Josephson array with an opposing second harmonic on the dimerized chain: moment bootstrap

On the infinite dimerized chain (odd and even bonds alternate), each site has a phase θ and an integer charge n = −i∂/∂θ. A site has 1 odd bond and 1 even bond. With θ_ij = θ_i − θ_j,
H = ½ Σ n_i² − 2 Σ_odd cos θ_ij + Σ_odd cos 2θ_ij − ½ Σ_even cos θ_ij + ¼ Σ_even cos 2θ_ij.
Bound the ground-state energy per site, e.

Bounds and proved ranges are rounded outwards (lower ends down, upper ends up). Gaps come from the rounded bounds.

A first lower bound is an uncertainty relation. Let C + iS = 2 exp i(θ − θ_odd) + ½ exp i(θ − θ_even) around a site, so that C² + S² ≤ 25/4. For A = n − i(0.4)S, A†A ≥ 0 reads n² ≥ 0.4C − 0.16S². Bounding each cos 2θ_ij by ±1, a site's energy is at least ½n² − ½C − 5/8 ≥ 0.08C² − 0.3C − 9/8, so e ≥ −45/32.

Trial states give the upper bounds −0.4260 from a mean-field product with |⟨exp iθ⟩| = 0.76; −0.4872 from a product of clusters of 4 sites; −0.4783, −0.4934, −0.4974 and −0.4979 from matrix-product states of bond dimension 2, 4, 8 and 12.

The bootstrap works with the moments of a large periodic lattice's ground state, which stays a ground state when averaged over the space group, complex conjugation, the global phase and (θ, n) → (−θ, −n). Let 1 be a neighbour of site 0 across an odd bond and 2 be a neighbour across an even bond, and average over the choices. Products are Weyl-ordered. Then
e = ½⟨n²⟩ − ⟨cos(θ₀ − θ₁)⟩ − ¼⟨cos(θ₀ − θ₂)⟩ + ½⟨cos(2θ₀ − 2θ₁)⟩ + (1/8)⟨cos(2θ₀ − 2θ₂)⟩.
Minimizing this under constraints that the ground state obeys gives a lower bound. For any operators O, the matrix ⟨O†O′⟩ is positive (positivity), and ⟨[H, O]⟩ = 0 (stationarity). As no O can lower the energy, the matrix G(O, O′) = ½⟨O†[H, O′] + O′†[H, O]⟩ is positive too (stability). For example,
⟨[H, n₀ exp i(θ₀ − θ₁)]⟩ = −1 + ⟨cos(θ₀ − θ₁)⟩ − ¼⟨cos(θ₁ − θ₂)⟩ − ⟨n₀n₁ cos(θ₀ − θ₁)⟩ + ⟨n₀² cos(θ₀ − θ₁)⟩ + ⟨cos(2θ₀ − 2θ₁)⟩ − ⟨cos(3θ₀ − 3θ₁)⟩ + ¼⟨cos(θ₀ + θ₁ − 2θ₂)⟩ + ¼⟨cos(2θ₀ − θ₁ − θ₂)⟩ − ¼⟨cos(3θ₀ − θ₁ − 2θ₂)⟩ = 0
⟨[H, n₀ exp i(θ₀ − θ₂)]⟩ = −1/4 + ¼⟨cos(θ₀ − θ₂)⟩ − ⟨cos(θ₁ − θ₂)⟩ − ⟨n₀n₂ cos(θ₀ − θ₂)⟩ + ⟨n₀² cos(θ₀ − θ₂)⟩ + ¼⟨cos(2θ₀ − 2θ₂)⟩ − ¼⟨cos(3θ₀ − 3θ₂)⟩ + ⟨cos(θ₀ − 2θ₁ + θ₂)⟩ + ⟨cos(2θ₀ − θ₁ − θ₂)⟩ − ⟨cos(3θ₀ − 2θ₁ − θ₂)⟩ = 0
G(n, n) = ⟨cos(θ₀ − θ₁)⟩ + ¼⟨cos(θ₀ − θ₂)⟩ − 2⟨cos(2θ₀ − 2θ₁)⟩ − ½⟨cos(2θ₀ − 2θ₂)⟩
G(exp(iθ), exp(iθ)) = 1/2
G(n exp(iθ), n exp(iθ)) = 1/8 + (3/2)⟨n²⟩ + ⟨cos(θ₀ − θ₁)⟩ + ¼⟨cos(θ₀ − θ₂)⟩ − 2⟨cos(2θ₀ − 2θ₁)⟩ − ½⟨cos(2θ₀ − 2θ₂)⟩
G(exp(iθ), n exp(iθ)) = 1/4 + ⟨n²⟩

The first rung is positivity for the operators 1, n₀, and n_j and exp ±iθ_0j for the 2 neighbours j of site 0. Later rungs add stationarity and stability, which grow with the moments in use, and these groups of operators (not counting any that the first rung has):
phases (30 operators): exp iθ, exp 2iθ within seven steps
far (24 operators): n and exp iθ_ij on bonds with an end within four steps
two-step (6 operators): exp iθ_ik for two-step paths ijk that contain site 0
doubles (18 operators): exp 2iθ_ij on bonds with an end within two steps, and exp ±i(θ_ji + θ_jk) for paths ijk that contain site 0
kicks (38 operators): exp iθ_i times 1, n_i, n_j or exp iθ_ij on the same bonds
currents (24 operators): n_i exp ±iθ_ij there
Each dual certificate is checked in interval arithmetic. Its residual is controlled by a priori bounds from ⟨n²⟩ ≤ 3.8, which holds because e is at most the energy of n = 0.

Each row keeps the earlier constraints. Where there was a choice, the first column shows the gap that each candidate would leave, and the best was taken. Gaps to −0.4979 are relative to the best trial state's gain over the state n = 0, which is 0.4979.
gap if added | added | moments | largest matrix | e ≥ | gap | seconds (other candidates excluded)
– | first rung | 10 | 8 | −0.8943 | 80% | 0.01
phases 80%, far 79%, two-step 78%, doubles 14%, kicks 11%, currents 14%, stationarity 80%, stability 80% | kicks | 113 | 38 | −0.5535 | 11% | 0.03
phases 11%, far 11%, two-step 11%, doubles 11%, currents 11%, stationarity 10%, stability 11% | stationarity | 113 | 38 | −0.5482 | 10% | 0.03
phases 10%, far 10%, two-step 10%, doubles 10%, currents 10%, stability 10% | phases | 159 | 46 | −0.5476 | 10% | 0.04
far 9.9%, two-step 10%, doubles 9.9%, currents 10%, stability 9.9% | stability | 717 | 46 | −0.5471 | 9.9% | 0.5
far 9.8%, two-step 9.9%, doubles 8.4%, currents 9.2% | doubles | 749 | 46 | −0.5395 | 8.4% | 0.4
far 6.9%, two-step 8.1%, currents 5.8% | currents | 1235 | 50 | −0.5267 | 5.8% | 2
far 4.5%, two-step 5.3% | far | 1431 | 74 | −0.5202 | 4.5% | 2
– | two-step | 1568 | 80 | −0.5195 | 4.3% | 3
The last rung has 122 stationarity equations. Its gap is 8.8% without doubles, 7.1% without stability, 6.6% without currents, 5.3% without far, 4.9% without stationarity, 4.5% without two-step and still 4.3% without kicks or without phases.

Some optimal moments of the first and last rungs follow. They are uncertified, and quantities at an optimum use their unrounded values. Extremizing a moment on the last rung, with the energy held below the best trial state's, proves a range for it. A dash marks a first-rung moment that isn't in e.
moment | first rung | last rung | proved range
⟨n²⟩ | 0.07 | 0.37 | 0.29 to 0.46
⟨cos(θ₀ − θ₁)⟩ | 0.426 | 0.627 | 0.572 to 0.652
⟨cos(θ₀ − θ₂)⟩ | 0.39 | 0.52 | 0.30 to 0.59
⟨n₀n₁⟩ | – | −0.21 | −0.29 to −0.14
⟨cos(2θ₀ − 2θ₁)⟩ | −0.637 | 0.101 | 0.028 to 0.128
At the last optimum, G(exp(iθ), n exp(iθ))² ≤ G(exp(iθ), exp(iθ)) G(n exp(iθ), n exp(iθ)) reads 0.618² ≤ 0.500 × 1.22. In all, −0.5195 ≤ e ≤ −0.4979. Fitted to the last rung's moments, the operator A ≈ n₀ − 0.9i Σ_odd sin θ_0j − 0.45i Σ_even sin θ_0j + 0.43i Σ_odd sin 2θ_0j + 0.18i Σ_even sin 2θ_0j has ⟨A†A⟩ = 0.017 before rounding, against 0.37 for its first term alone, so its square is a nearly tight constraint.

With kicks, stationarity, phases, stability and doubles added, at other Josephson couplings:
factor | e ≥ | trial state's e | ⟨n²⟩
1/4 | −0.0625 | −0.0565 | 0.06 to 0.19
1/2 | −0.203 | −0.178 | 0.14 to 0.36
2 | −1.266 | −1.213 | 0.38 to 0.74
4 | −2.782 | −2.721 | 0.51 to 1.12